Weighted cluster bounds for the Hubbard model on a chain with four-rings, 8-rings and six sites per cell at n = 3/4

Spin-½ electrons move on an infinite one-dimensional lattice with sites A, B, C, D, E and F in each cell. Each cell's bonds, with the far end's cell offset in brackets, are of four types:
  α: A–D, A–E, C–D, C–E
  β: B–F
  γ: D–F, E–B(1)
  δ: D–E(1)
Coordination numbers are 2 for A, B, C and F, and 4 for D and E.

  H = −Σ_bonds t T_ij + Σ_sites U d_i,

with T_ij = Σ_σ (c†_iσ c_jσ + h.c.), n_i = n_i↑ + n_i↓ and d_i = n_i↑ n_i↓. Here t = 1 and U = 5. There are n = 3/4 electrons per site, or 9/2 per cell, and e is the ground-state energy per site. How well do clusters of 2 to 8 sites, and stars, bound e from below?

Bounds are rounded outwards (lower ones down, upper ones up), and levels are rounded down unless marked “about”. Unless stated otherwise, gaps and percentages come from the printed numbers.

Single bonds. Sharing each site's terms equally among its bonds writes H − μ Σ n_i, with μ = −0.9, as a sum of two-site operators h.
  α, 4 per cell (1 = A, 2 = D): h = −T_12 + 2.5 d_1 + 1.25 d_2 + 0.45 n_1 + 0.225 n_2. With N = 0 to 4 electrons the lowest levels are 0, −0.6689, −0.6635, 1.6449 and 5.1.
  β, 1 per cell (1 = B, 2 = F): h = −T_12 + 2.5(d_1 + d_2) + 0.45(n_1 + n_2). The levels are 0, −0.55, 2.15 − 0.25√89 ≥ −0.2085, 2.85 and 6.8.
  γ, 2 per cell (1 = D, 2 = F): h = −T_12 + 1.25 d_1 + 2.5 d_2 + 0.225 n_1 + 0.45 n_2. The levels are 0, −0.6689, −0.6635, 1.6449 and 5.1.
  δ, 1 per cell (1 = D, 2 = E): h = −T_12 + 1.25(d_1 + d_2) + 0.225(n_1 + n_2). The levels are 0, −0.775, 1.075 − 0.125√281 ≥ −1.0204, 0.925 and 3.4.
A cell has ⟨Σ n_i⟩ = 4.5, so e ≥ [4 × (−0.6689) − 0.55 + 2 × (−0.6689) − 1.0204 − 0.9 × 4.5]/6 ≥ −1.6057.

Stars. Give each site its own terms, with μ = 0.8, and half of each of its bonds. Its neighbours then enter through a single orbital 2, with hopping ½√(Σt²).
  A and C: Σt² = 2 × 1², so h = −√0.5 T_12 + 5 d_1 − 0.8 n_1, with lowest levels 0, −0.4 − 0.1√66 ≥ −1.2125, −1.6176, 1.3 − 0.1√491 ≥ −0.9159 and 3.4 for N = 0 to 4.
  B and F: Σt² = 2 × 1², so h = −√0.5 T_12 + 5 d_1 − 0.8 n_1, with lowest levels 0, −0.4 − 0.1√66 ≥ −1.2125, −1.6176, 1.3 − 0.1√491 ≥ −0.9159 and 3.4 for N = 0 to 4.
  D and E: Σt² = 4 × 1², so h = −T_12 + 5 d_1 − 0.8 n_1, with lowest levels 0, −0.4 − 0.2√29 ≥ −1.4771, −2.1106, 1.3 − 0.1√541 ≥ −1.0260 and 3.4 for N = 0 to 4.
So e ≥ [2 × (−1.6176) + 2 × (−1.6176) + 2 × (−2.1106) + 0.8 × 4.5]/6 ≥ −1.1820.

Upper bounds come from trial states. Uncorrelated sites, filled at random so as to minimize just the on-site terms, have energy 0. A Hartree–Fock state in a doubled cell (local spins up to 0.37, a net spin of 0.05 per site, densities that differ by up to 0.40 on equivalent sites) gives e ≤ −0.6813. Matrix-product states of bond dimension 16, 40 and 100 give e ≤ −0.8041, −0.8367 and −0.8437. A gap is the distance from a lower bound to −0.8437, relative to the energy 0.8437 gained over the uncorrelated sites.

Anderson's clusters. Averaging a ground state over the lattice's symmetries keeps its energy and gives equivalent terms equal means. The equivalent sites are A ~ C, B ~ F and D ~ E. So if a cluster operator h has the same total coefficient, for each type of term, as one cell of H − μ Σ n_i, then 6e − 4.5μ = ⟨h⟩, which is at least the lowest level λ of h over all sectors of particle number and Sᶻ. Each bound has its own best μ, and a cluster's means refer to a mixture of the lowest states of h with the right density. Several clusters (I, II, …) may share h, and then their λ add. In equal sharing, each of them counts once for every symmetric copy that it has per cell. The table gives the lower bound on e when each total is shared equally, and when the shares are optimized. Sites are named by position, so B1 is site B of cell 1.
row | sites | shape | bonds | largest sector | equal weights | optimized | gap | seconds
(a) | A0 D0 F0; B0 D0 F0; A0 D0 E1 | path; path; path | 1α 1γ; 1β 1γ; 1α 1δ | 9 | −1.4264 | −1.3652 | 62% | 0.2
(b) | B0 D0 F0; A0 D0 E1 | path; path | 1β 1γ; 1α 1δ | 9 | −1.5357 | −1.4150 | 68% | 0.1
(c) | A0 B0 D0 F0; A0 C0 D0 E1 | path; star | 1α 1β 1γ; 2α 1δ | 36 | −1.2411 | −1.1745 | 39% | 0.2
(d) | A0 B0 D0 F0; B0 D0 F0 E1 | path; path | 1α 1β 1γ; 1β 1γ 1δ | 36 | −1.4178 | −1.3723 | 63% | 0.3
(e) | A0 B0 D0 F0 E1 | tree | 1α 1β 1γ 1δ | 100 | −1.2884 | −1.1954 | 42% | 0.2
(f) | A0 D0 E0 B1 E1 F1 | path | 2α 1β 1γ 1δ | 400 | −1.2097 | −1.1718 | 39% | 0.5
(g) | A0 B0 C0 D0 F0 E1 | tree | 2α 1β 1γ 1δ | 400 | −1.0601 | −0.9815 | 16% | 0.4
(h) | A0 C0 D0 E0 B1 E1 F1 | 4-ring, three dangling sites | 4α 1β 1γ 1δ | 1225 | −1.0537 | −1.0142 | 20% | 0.9
(i) | A0 B0 C0 D0 E0 F0 E1 | 4-ring, three dangling sites | 4α 1β 1γ 1δ | 1225 | −1.0323 | −0.9336 | 11% | 1
(j) | A0 C0 D0 E0 F0 B1 E1 F1 | 4-ring, four dangling sites | 4α 1β 2γ 1δ | 4900 | −1.0071 | −0.9618 | 14% | 9
(k) | D0 A1 C1 D1 E1 B2 D2 F2 | 4-ring, four dangling sites | 4α 1β 2γ 1δ | 4900 | −1.0340 | −0.9298 | 10% | 11
With equal weights (e) and (k) each lose to some smaller cluster. Optimized, (g) with 6 sites beats every equal-weight row.

Number the sites as listed, from 1. Row (a) has bonds α 12, γ 23 in I, β 13, γ 23 in II and α 12, δ 23 in III. Its optimized weights, at μ = 0.78, round to
  h on I = −2.2 T_12 − 1.5 T_23 + 5.5 d_1 + 3.27 d_3 + 4.81 d_2 − 1.02 n_1 − 0.99 n_3 − 0.53 n_2.
  h on II = −T_13 − 0.5 T_23 + 2.49 d_1 + 4.24 d_3 + 0.4 d_2 − 0.25 n_1 − 0.32 n_3 − 0.26 n_2.
  h on III = −1.8 T_12 − T_23 + 4.5 d_1 + 3.76 d_2 + 1.03 d_3 − 0.54 n_1 − 0.24 n_2 − 0.53 n_3.
With 0, 1, 2, … electrons the lowest levels are about 0.00, −3.44, −5.697, −5.702, −3.54, 1.67, 8.50 on I; 0.00, −1.40, −2.069, −2.067, −1.73, 1.04, 5.47 on II; 0.00, −2.45, −3.933, −3.936, −3.16, 1.03, 6.67 on III. The proved minima give e ≥ [−5.7021 − 2.0686 − 3.9364 + 0.78 × 4.5]/6 ≥ −1.3662. A separate certificate, not shown, has less rounded coefficients, and its own minima over all particle numbers give −1.3652.

Row (f) has bonds α 12 13, β 46, γ 34, δ 25. Its optimized weights, at μ = 0.44, round to
  h = −1.85 T_12 − 2.15 T_13 − T_46 − 2 T_34 − T_25 + 10 d_1 + 8.24 d_4 + 1.76 d_6 + 3.68 d_2 + 5.18 d_3 + 1.14 d_5 − 0.88 n_1 − 0.73 n_4 − 0.15 n_6 − 0.3 n_2 − 0.46 n_3 − 0.12 n_5.
The levels are about 0.00, −3.99, −6.87, −8.20, −9.012, −9.010, −8.49, −6.84, −4.93, −0.64, 5.27, 14.11, 24.72. The proved minimum gives e ≥ [−9.0116 + 0.44 × 4.5]/6 ≥ −1.1720. A separate certificate with less rounded coefficients gives −1.1718.

Row (g) has bonds α 14 34, β 25, γ 45, δ 46. Its optimized weights, at μ = 0.45, round to
  h = −4(T_14 + T_34)/2 − T_25 − 2 T_45 − T_46 + 10(d_1 + d_3)/2 + 3.2 d_2 + 6.8 d_5 + 9.99 d_4 + 0.01 d_6 − 0.9(n_1 + n_3)/2 − 0.06 n_2 − 0.84 n_5 − 0.9 n_4.
The levels are about 0.00, −4.38, −7.13, −7.912, −7.913, −7.915, −7.909, −6.96, −3.57, 0.43, 5.49, 13.43, 24.60. The proved minimum gives e ≥ [−7.9146 + 0.45 × 4.5]/6 = −0.9816. A separate certificate with less rounded coefficients gives −0.9815.

Row (i) has bonds α 14 15 34 35, β 26, γ 46, δ 47. In its certificate, at μ = 0.77, h is the sum over rows of the coefficient times the average of the operators.
operators | equal share | mean at equal shares (uncertified) | optimized coefficient, rounded
T_ij on α bonds, total −4:
  T_14, T_34 | 1/2 | 0.54 | −3.07
  T_15, T_35 | 1/2 | 1.05 | −0.93
d_i on B and F, total 10:
  d_2 | 1/2 | 0.02 | 2.46
  d_6 | 1/2 | 0.08 | 7.54
d_i on D and E, total 10:
  d_4 | 1/3 | 0.12 | 8.53
  d_5 | 1/3 | 0.07 | 1.09
  d_7 | 1/3 | 0.02 | 0.38
n_i on B and F, total −1.54:
  n_2 | 1/2 | 0.79 | −0.25
  n_6 | 1/2 | 0.78 | −1.29
n_i on D and E, total −1.54:
  n_4 | 1/3 | 0.82 | −1.22
  n_5 | 1/3 | 0.75 | −0.3
  n_7 | 1/3 | 0.73 | −0.02
The terms that leave no choice add −T_26 − 2 T_46 − T_47 + 10(d_1 + d_3)/2 − 1.54(n_1 + n_3)/2.
The levels are about 0.00, −4.29, −7.16, −8.27, −8.90, −9.067, −9.065, −8.97, −8.17, −7.11, −4.54, −0.76, 3.83, 11.19, 20.76. The proved minimum gives e ≥ [−9.0668 + 0.77 × 4.5]/6 ≥ −0.9337. A separate certificate with less rounded coefficients gives −0.9336. Equal weights let ⟨T_15⟩ exceed ⟨T_14⟩ by 0.51, and the optimum brings both to about 0.81.

Reweighting (i) gains 0.0987, or 52% of its gap at equal weights. By the unrounded bounds of separate runs, reweighting only T_ij gives 34% of that gain, only d_i gives 33% and only n_i gives 2%. Reweighting all but T_ij gives 45%, all but d_i gives 37% and all but n_i gives 83%.

The gap 0.0899 of (i) splits among the terms of H by the difference of their uncertified means:
term | coefficient per site | mean in the bound | in the best trial state | part of the gap
T_ij on α bonds | −2/3 | 0.81175 | 0.76216 | 0.0331
T_ij on β bonds | −1/6 | 1.14210 | 1.11161 | 0.0051
T_ij on γ bonds | −1/3 | 0.90949 | 0.79171 | 0.0393
T_ij on δ bonds | −1/6 | 0.82399 | 0.64870 | 0.0292
d_i on A and C | 5/3 | 0.01907 | 0.02719 | 0.0135
d_i on B and F | 5/3 | 0.05506 | 0.04748 | −0.0126
d_i on D and E | 5/3 | 0.06898 | 0.05830 | −0.0178
These approximate parts add up to 0.0898.

Result: −0.9298 ≤ e ≤ −0.8437, a gap of 10%. The lower bound comes from row (k), by a separate certificate that is not shown. The best mean-field energy found, −0.6813, is too high by 0.1624 to 0.2485.